Whole electrons as constraints: quartet BC as its bond stretches, (7e, 8o)

The bond length is set to r = 1.48, 3, 3.7 and 4.7 Å. At each point H is the Coulomb Hamiltonian of 7 electrons in the 8 active orbitals of a ⁴A₂ CASSCF/def2-SVP solution, with 2 inner orbitals (2 a₁) kept full. This finite model is defined by its integrals in double precision, and its lower bounds say nothing about the continuum.

The active orbitals are rotated to diagonalize their Löwdin population on one side of the bond, A (B), assigned to A if that exceeds ½, and made natural within each side. At 4.7 Å, A has orbitals 1, 2, 3 and 4 of these (C2v labels):
1 (a₁): B 2sσ
2 (a₁): B 2pσ
3 (b₁): B 2pπ
4 (b₂): B 2pπ
5 (a₁): C 2sσ
6 (b₁): C 2pπ
7 (b₂): C 2pπ
8 (a₁): C 2pσ

E(r) is H's lowest quartet eigenvalue, in millihartree (mEh) from −62.340 hartree, and the stretching energy is E(4.7 Å) − E(1.48 Å). Do the density-matrix lower bounds share out fractions of an electron, and what does it buy to forbid that?

Energy bounds are rounded outwards (lower ones down, upper ones up). The gaps and percentages that follow come from the printed numbers.

⟨H⟩ is linear in the one- and two-electron density matrices (the moments), so its minimum under conditions that every state obeys is a lower bound, here certified in interval arithmetic. The minimizing moments are called the optimum. With annihilators a, occupations n = a†a and their total N, ⟨B†B⟩ ≥ 0 for any linear combination B of monomials aa (D), a†a† (Q) or a†a (G). For aaa (T1) or a†aa (T2), the three-electron terms cancel in ⟨B†B + BB†⟩ ≥ 0. With S_z = S = 3/2, the sum rules are ⟨X(N↑ − 5)⟩ = ⟨X(N↓ − 2)⟩ = ⟨XS₊⟩ = 0 for X = 1 or a†a.

A count K, meaning a sum of occupations with integer coefficients, has integer eigenvalues, so ⟨(K − j)(K − j − 1)⟩ ≥ 0 for every whole j. This cut is linear in the moments. It says that if ⟨K⟩ has the fractional part f, then K's variance is at least f(1 − f), where G only asks for 0.

Full CI gives a numerically exact trial state Ψ, and a stretching energy of 148.165 mEh. Each lower bound below is followed by its gap to the trial energy, as a share of that. N_A counts the active electrons on A, and is listed by its mean and variance (rounded and uncertified). A ! marks a variance that no state could have.
r | E ≤ | N_A in Ψ | E ≥ by DQG | its N_A | E ≥ by DQG+T1+T2 | its N_A
1.48 Å | −0.330 | 2.975, 0.644 | −14.23 (9.4%) | 2.996, 0.596 | −0.980 (0.44%) | 2.977, 0.639
3 Å | 137.654 | 2.946, 0.107 | 120.43 (12%) | 2.920, 0.099 | 136.447 (0.81%) | 2.935, 0.104
3.7 Å | 146.500 | 2.991, 0.012 | 139.56 (4.7%) | 2.958, 0.017 ! | 146.451 (0.033%) | 2.991, 0.012
4.7 Å | 147.835 | 2.999, 0.001 | 142.56 (3.6%) | 2.973, 0.004 ! | 147.830 (0.0034%) | 2.999, 0.001
So at 4.7 Å, DQG shares the charge between the sides as no state or mixture of states could.

At 4.7 Å, Ψ has the leading weights |21002110⟩ 0.920, |01202110⟩ 0.028, |01022110⟩ 0.028, |21000112⟩ 0.022 (digits are occupations), and the mean occupations 1.89, 1.00, 0.06, 0.06, 1.95, 1.00, 1.00, 0.05. The DQG optimum has 1.82, 0.86, 0.15, 0.15, 1.91, 0.95, 0.95, 0.23. A search over coefficients 0 and ±1 now adds, at first one at a time, cuts that are violated by over 0.001 (n with no arrow counts both spins). Each line describes the optimum under the cuts above it, only the first few are shown, and a sum marked ≈ was taken before rounding. From DQG, each line's cut is the best of up to six tried, except an opening one for N_A.

From DQG, where E ≥ 142.56:
K = N_A = n₁ + n₂ + n₃ + n₄ has the mean 1.820 + 0.856 + 0.148 + 0.148 ≈ 2.973 and, from its terms' variances and covariances, the variance 0.290 + 0.126 + 0.193 + 0.193 + 2(0.027 − 0.159 − 0.159 − 0.070 − 0.070 + 0.030) ≈ 0.004, below 0.973×0.027 = 0.026 (in Ψ, 2.999 and 0.001). Imposing ⟨(K − 2)(K − 3)⟩ ≥ 0 gives E ≥ 143.16, with 11% of the gap closed.
K = n₁↓ + n₂↑ − n₁↑ has the mean 0.860 and the variance 0.067, below 0.860×0.140 = 0.120 (in Ψ, 0.999 and 0.001). Imposing ⟨K(K − 1)⟩ ≥ 0 gives E ≥ 143.24, with 13% of the gap closed so far.
K = n₁↑ + n₅↑ − n₁↓ − n₅↓ has the mean 0.050 and the variance 0.023, below 0.050×0.950 = 0.048 (in Ψ, 0.000 and 0.000). Imposing ⟨K(K − 1)⟩ ≥ 0 gives E ≥ 143.36, with 15% of the gap closed so far.
K = n₅↓ + n₆↑ + n₇↑ − n₅↑ has the mean 1.842 and the variance 0.110, below 0.842×0.158 = 0.133 (in Ψ, 2.000 and 0.000). Imposing ⟨(K − 1)(K − 2)⟩ ≥ 0 gives E ≥ 143.58, with 19% of the gap closed so far.
K = n₁ + n₂ + n₃ + n₄ − n₅↓ − n₇ − n₈ has the mean 0.902 and the variance 0.060, below 0.902×0.098 = 0.088 (in Ψ, 0.975 and 0.026). Imposing ⟨K(K − 1)⟩ ≥ 0 gives E ≥ 143.70, with 22% of the gap closed so far.

At 3 Å, the orbitals are 1 [B 2sσ, a₁], 2 [B 2pσ, a₁], 3 [B 2pπ, b₂], 4 [B 2pπ, b₁], 5 [C 2sσ, a₁], 6 [C 2pπ, b₁], 7 [C 2pπ, b₂] and 8 [C 2pσ, a₁], with the first 4 on A. Ψ has the leading weights |21002110⟩ 0.521, |20102101⟩ 0.142, |20012011⟩ 0.142, |20002111⟩ 0.067, and the mean occupations 1.88, 0.64, 0.21, 0.21, 1.93, 0.84, 0.84, 0.44. The DQG optimum has 1.78, 0.50, 0.32, 0.32, 1.86, 0.80, 0.80, 0.62.

From DQG, where E ≥ 120.43:
K = n₁ + n₂↓ + n₃ + n₄ has the mean 1.783 + 0.060 + 0.320 + 0.320 ≈ 2.483 and, from its terms' variances and covariances, the variance 0.323 + 0.057 + 0.266 + 0.266 + 2(−0.064 − 0.124 − 0.124 + 0.013 + 0.013 − 0.056) ≈ 0.226, below 0.483×0.517 = 0.250 (in Ψ, 2.335 and 0.246). Imposing ⟨(K − 2)(K − 3)⟩ ≥ 0 gives E ≥ 120.62, with 1.1% of the gap closed.
K = n₁↑ + n₆↑ + n₇↑ − n₁↓ − n₈↓ has the mean 1.563 and the variance 0.226, below 0.563×0.437 = 0.246 (in Ψ, 1.653 and 0.233). Imposing ⟨(K − 1)(K − 2)⟩ ≥ 0 gives E ≥ 120.67, with 1.4% of the gap closed so far.
K = n₅↓ + n₇ has the mean 1.7103 and the variance 0.1989, below 0.7103×0.2897 = 0.2058 (in Ψ, 1.7959 and 0.1657). Imposing ⟨(K − 1)(K − 2)⟩ ≥ 0 gives E ≥ 120.72, with 1.7% of the gap closed so far.
K = n₅↓ + n₆ has the mean 1.7082 and the variance 0.1973, below 0.7082×0.2918 = 0.2067 (in Ψ, 1.7959 and 0.1657). Imposing ⟨(K − 1)(K − 2)⟩ ≥ 0 gives E ≥ 120.83, with 2.3% of the gap closed so far.
K = n₅↑ + n₆ + n₇ has the mean 2.559 and the variance 0.234, below 0.559×0.441 = 0.247 (in Ψ, 2.656 and 0.233). Imposing ⟨(K − 2)(K − 3)⟩ ≥ 0 gives E ≥ 120.90, with 2.7% of the gap closed so far.

The lower bounds after up to 82 such cuts each (at most 12 a round), with the share of each gap that the cut for N_A alone closes, and that all of them close (– if the search found none violated by over 0.001 at the start, or there was no gap):
r | DQG and cuts | N_A alone | all cuts | DQG+T1+T2 and cuts | N_A alone | all cuts
1.48 Å | −14.23 (9.4%) | – | – | −0.980 (0.44%) | – | –
3 Å | 121.02 (11%) | – | 3.4% | 136.447 (0.81%) | – | –
3.7 Å | 141.54 (3.3%) | 7.3% (E ≥ 140.07) | 29% | 146.451 (0.033%) | – | –
4.7 Å | 145.01 (1.9%) | 11% (E ≥ 143.16) | 46% | 147.830 (0.0034%) | – | –

At 4.7 Å, DQG with cuts (32 s, the whole search included) is still looser than DQG+T1+T2 without (14 s). In this orbital space the stretching energy is at least 142.56 − (−0.330) = 142.89 mEh by DQG, and at least 147.830 − (−0.330) = 148.16 by DQG+T1+T2.